A perturbation series with a proved remainder for a cosine potential between two walls

A particle on 0 < θ < π, with ψ = 0 at both ends, has H = −d²/dθ² + V with V = gP and P = −cos θ (ħ²/2m = 1). E₀ is its lowest energy. Enclose E₀ for every g ≥ 0.

Bounds are rounded outwards (lower ones down, upper ones up). Percentage gaps come from the rounded numbers as printed.

Writing ψ = f(θ) sin θ turns H into −∇² + V on f, where ∇²f = f″ + 2f′ cot θ, with weight sin²θ, and V gains the constant 1. Put c = cos θ ∈ [−1, 1].

For W = w(c) sin θ, E₀ lies between the extremes of the local energy of exp(−∫W), U = V + div W − W², where div W = 3cw − (1 − c²)dw/dc. Expand W = gW₁ + g²W₂, and make U constant order by order. At order k, div Wₖ must be a source's mean minus that source, where ⟨cⁿ⁺²⟩/⟨cⁿ⟩ = (n + 1)/(n + 4) and odd moments vanish.

Order 1. The source is P = −c, with mean 0. So div W₁ = c and W₁ = (1/3) sin θ.

Order 2. The source is −W₁² = c²/9 − 1/9, with mean 1/36 − 1/9 = −1/12. So div W₂ = 1/36 − c²/9 and W₂ = −(c/36) sin θ.

What remains is U = 1 − g²/12 + g³A − g⁴W₂², with A = −2W₁W₂ = c/54 − c³/54. Now
  54A + 2/5 = −c³ + c + 2/5 = (c + 3/5)²(11/10 − c) + (1/10)(c + 1/5)² ≥ 0
  2/5 − 54A = c³ − c + 2/5 = (c − 3/5)²(c + 11/10) + (1/10)(c − 1/5)² ≥ 0
and as |cⁿ sin θ| ≤ √(nⁿ/(n + 1)ⁿ⁺¹), |W₂| ≤ (1/36)(1/2) ≤ √(1/5184). So
  1 − g²/12 − g³/135 − g⁴/5184 ≤ E₀ ≤ 1 − g²/12 + g³/135

At three couplings, the last bounds on E₀ and their gap as a share of the second-order term are
g | lower | upper | numerical (uncertified) | size of that term | gap
1/4 | 0.994675 | 0.994908 | 0.994797 | 0.00521 | 4.5%
1 | 0.9090 | 0.9241 | 0.9181 | 0.0833 | 18%
4 | −0.86 | 0.15 | −0.10 | 1.33 | 76%